What does it cost to align the spins of Bi⁸⁺?

The bismuth ion Bi⁸⁺ has 75 electrons and a fixed nucleus, with H = Σᵢ(−½∇ᵢ² − 83/rᵢ) + W (continuum, nonrelativistic, atomic units), where W sums 1/rᵢⱼ over 2775 pairs. Bound the lowest energy E(S) at total spin S = 1/2, 13/2, 23/2, 35/2, 45/2, 57/2, 65/2, 73/2 and 75/2, and compare it with the ground state's, E₀.

Bounds, including those on the percentage cost of full polarization, are rounded outwards (lower ones down, upper ones up). Gaps and percentages come from the printed numbers.

The Hartree–Fock determinant [Xe] 4f¹⁴ 5d⁷ ⁴F gives E₀ ≤ −20078. A multiplet of spin S or more has a component with 75/2 + S electrons up and 75/2 − S down, which fill levels separately. Without W, shell n holds n² of each at −3444.5/n²:

S | up, by shell | down, by shell | Σ 1/(2n²) | E(S) ≥
1/2 | 1 + 4 + 9 + 16 + 8 | 1 + 4 + 9 + 16 + 7 | 43/10 | −29623
13/2 | 1 + 4 + 9 + 16 + 14 | 1 + 4 + 9 + 16 + 1 | 43/10 | −29623
23/2 | 1 + 4 + 9 + 16 + 19 | 1 + 4 + 9 + 12 | 851/200 | −29313
35/2 | 1 + 4 + 9 + 16 + 25 | 1 + 4 + 9 + 6 | 67/16 | −28848
45/2 | 1 + 4 + 9 + 16 + 25 + 5 | 1 + 4 + 9 + 1 | 1181/288 | −28250
57/2 | 1 + 4 + 9 + 16 + 25 + 11 | 1 + 4 + 4 | 31/8 | −26695
65/2 | 1 + 4 + 9 + 16 + 25 + 15 | 1 + 4 | 89/24 | −25547
73/2 | 1 + 4 + 9 + 16 + 25 + 19 | 1 | 235/72 | −22485
75/2 | 1 + 4 + 9 + 16 + 25 + 20 | 0 | 25/9 | −19137

This already excludes S = 75/2 for the ground state. Smearing the 75 electrons to Gaussians of width s lowers their repulsion, and their difference from a screening charge (charges q shaped like exp(−r²/a²)) has a positive Coulomb energy. Dropping that square gives Onsager's inequality W ≥ Σᵢu(rᵢ) − D, with u(r) = maxₛ[Σq erf(r/√(a² + s²))/r − 1/(√(2π)s)] and D = ΣΣqq′/√(π(a² + a′²)). That leaves independent electrons, whose lowest levels we add up. In −½∇² − 83/r + u with no condition on the spin, (q, a) = (3.6, 0.025), (14.3, 0.092), (32.7, 0.28), (24.2, 0.74) gives D ≤ 7589.89 and, per electron, the lower bounds 1s² −3010.34, 2s² −517.39, 2p⁶ −500.48, 3s² −129.17, 3p⁶ −120.69, 3d¹⁰ −104.42, 4s² −33.51, 4p⁶ −29.67, 4d¹⁰ −22.45, 4f¹⁴ −12.53, 5s² −9.66, 5p⁶ −8.26, 5d⁷ −5.85, so E₀ ≥ −12839.81 − 7589.89 ≥ −20430.

Refitting the screening for each S, and taking a determinant of that spin, brackets each excitation energy:

S | determinant | E(S) ≤ | E(S) ≥ | E(S) − E₀
1/2 | [Xe] 4f¹⁴ 5d⁷ | −20078 | −20430 | 0 to 352
13/2 | [Kr] 4d¹⁰ 4f¹⁴ 5s² 5p³ 5d⁵ 5f 6s 6p³ | −20061 | −20410 | 0 to 369
23/2 | [Kr] 4d¹⁰ 4f¹⁰ 5s 5p³ 5d⁵ 5f⁷ 6s 6p² | −20017 | −20358 | 0 to 413
35/2 | [Kr] 4d⁷ 4f⁷ 5s 5p³ 5d⁵ 5f⁷ 6s 6p³ 6d⁵ | −19905 | −20232 | 0 to 525
45/2 | [Ar] 3d¹⁰ 4s² 4p³ 4d⁵ 4f⁷ 5s 5p³ 5d⁵ 5f⁷ 5g⁵ 6s 6p³ 6d⁵ | −19743 | −20057 | 21 to 687
57/2 | [Ar] 3d⁵ 4s 4p³ 4d⁵ 4f⁷ 5s 5p³ 5d⁵ 5f⁷ 5g⁹ 6s 6p³ 6d⁵ 6f² | −19094 | −19376 | 702 to 1336
65/2 | [Ne] 3s 3p³ 3d⁵ 4s 4p³ 4d⁵ 4f⁷ 5s 5p³ 5d⁵ 5f⁷ 5g⁹ 6s 6p³ 6d⁵ 6f⁶ | −18496 | −18751 | 1327 to 1934
73/2 | 1s² 2s 2p³ 3s 3p³ 3d⁵ 4s 4p³ 4d⁵ 4f⁷ 5s 5p³ 5d⁵ 5f⁷ 5g⁹ 6s 6p³ 6d⁵ 6f⁷ 7s 7p² | −16248 | −16446 | 3632 to 4182
75/2 | 1s 2s 2p³ 3s 3p³ 3d⁵ 4s 4p³ 4d⁵ 4f⁷ 5s 5p³ 5d⁵ 5f⁷ 5g⁹ 6s 6p³ 6d⁵ 6f⁷ 7s 7p³ | −13138 | −13303 | 6775 to 7292

Here are the certificates for four of these rows. For S = 35/2, (q, a) = (3.9, 0.026), (15.8, 0.098), (28.6, 0.29), (25.7, 0.94) and D ≤ 6887.12 (the unrounded sum of self-energies near 233, 1016, 1125, 280 and cross terms near 686, 432, 120, 1666, 485, 843). For S = 45/2, (q, a) = (3.6, 0.025), (13.8, 0.091), (24.9, 0.25), (31.6, 0.87) and D ≤ 6633.81 (the unrounded sum of self-energies near 207, 835, 989, 458 and cross terms near 594, 403, 147, 1457, 563, 981). For S = 65/2, (q, a) = (3.3, 0.024), (11.6, 0.084), (24.8, 0.3), (34.3, 0.9) and D ≤ 5653.03 (the unrounded sum of self-energies near 181, 639, 818, 522 and cross terms near 494, 307, 142, 1042, 497, 1012). For S = 75/2, (q, a) = (3.5, 0.039), (13.4, 0.14), (29.9, 0.41), (27.5, 1.1) and D ≤ 4739.53 (the unrounded sum of self-energies near 125, 512, 870, 274 and cross terms near 364, 287, 98.7, 1044, 375, 790). Lower bounds on the filled levels:

subshell | S = 35/2 | S = 45/2 | S = 65/2 | S = 75/2
1s | 1↑ 1↓ −3022.72 | 1↑ 1↓ −3029.92 | 1↑ 1↓ −3069.91 | 1↑ −3163.57
2s | 1↑ 1↓ −530.32 | 1↑ 1↓ −536.81 | 1↑ 1↓ −571.95 | 1↑ −619.68
2p | 3↑ 3↓ −513.28 | 3↑ 3↓ −519.96 | 3↑ 3↓ −556.35 | 3↑ −610.99
3s | 1↑ 1↓ −142.03 | 1↑ 1↓ −147.19 | 1↑ −169.97 | 1↑ −189.72
3p | 3↑ 3↓ −133.57 | 3↑ 3↓ −138.85 | 3↑ −162.73 | 3↑ −184.53
3d | 5↑ 5↓ −117.40 | 5↑ 5↓ −122.95 | 5↑ −149.58 | 5↑ −174.34
4s | 1↑ 1↓ −43.35 | 1↑ 1↓ −46.75 | 1↑ −56.74 | 1↑ −65.16
4p | 3↑ 3↓ −39.51 | 3↑ −42.94 | 3↑ −53.21 | 3↑ −62.22
4d | 5↑ 2↓ −32.35 | 5↑ −35.84 | 5↑ −46.85 | 5↑ −56.47
4f | 7↑ −22.81 | 7↑ −26.45 | 7↑ −38.81 | 7↑ −48.16
5s | 1↑ −14.54 | 1↑ −15.71 | 1↑ −19.36 | 1↑ −22.82
5p | 3↑ −12.91 | 3↑ −14.03 | 3↑ −17.67 | 3↑ −21.25
5d | 5↑ −9.99 | 5↑ −11.02 | 5↑ −14.62 | 5↑ −18.22
5f | 7↑ −6.41 | 7↑ −7.28 | 7↑ −10.69 | 7↑ −13.91
5g | empty | 5↑ −3.69 | 9↑ −6.00 | 9↑ −8.58
6s | 1↑ −5.71 | 1↑ −5.99 | 1↑ −7.01 | 1↑ −8.41
6p | 3↑ −5.09 | 3↑ −5.35 | 3↑ −6.30 | 3↑ −7.67
6d | 5↑ −4.04 | 5↑ −4.26 | 5↑ −5.06 | 5↑ −6.29
6f | empty | empty | 6↑ −3.60 | 7↑ −4.47
7s | empty | empty | empty | 1↑ −3.82
7p | empty | empty | empty | 3↑ −3.52

So E(35/2) ≥ −13344.39 − 6887.12 ≥ −20232, E(45/2) ≥ −13422.52 − 6633.81 ≥ −20057, E(65/2) ≥ −13097.28 − 5653.03 ≥ −18751 and E(75/2) ≥ −8563.32 − 4739.53 ≥ −13303. As −20057 > −20078, every ground state of Bi⁸⁺ has S ≤ 43/2. S = 35/2 is not excluded: its determinant is 173 above the best one, but its gap is 327. Between neighbouring rows the bounds prove E(45/2) < E(57/2), E(57/2) < E(65/2), E(65/2) < E(73/2) and E(73/2) < E(75/2).

Each gap, split by evaluating the steps in the determinant, against its exchange energy X (uncertified):

S | gap | smearing loss | dropped square | the rest | X | gap/X
1/2 | 352 | 153 | 196 | 3 | 363 | 0.97
13/2 | 349 | 151 | 195 | 3 | 361 | 0.97
23/2 | 341 | 148 | 190 | 3 | 359 | 0.95
35/2 | 327 | 141 | 184 | 2 | 352 | 0.93
45/2 | 314 | 134 | 177 | 3 | 351 | 0.89
57/2 | 282 | 119 | 161 | 2 | 337 | 0.84
65/2 | 255 | 105 | 147 | 3 | 332 | 0.77
73/2 | 198 | 79 | 117 | 2 | 307 | 0.64
75/2 | 165 | 60 | 103 | 2 | 286 | 0.58

From S = 1/2 to 75/2 the antiparallel pairs, which no Fermi hole keeps apart, go from 1406 to 0, and the smearing loss from 42% to 21% of X. Full polarization costs between 33.7% and 35.7% of the total binding energy.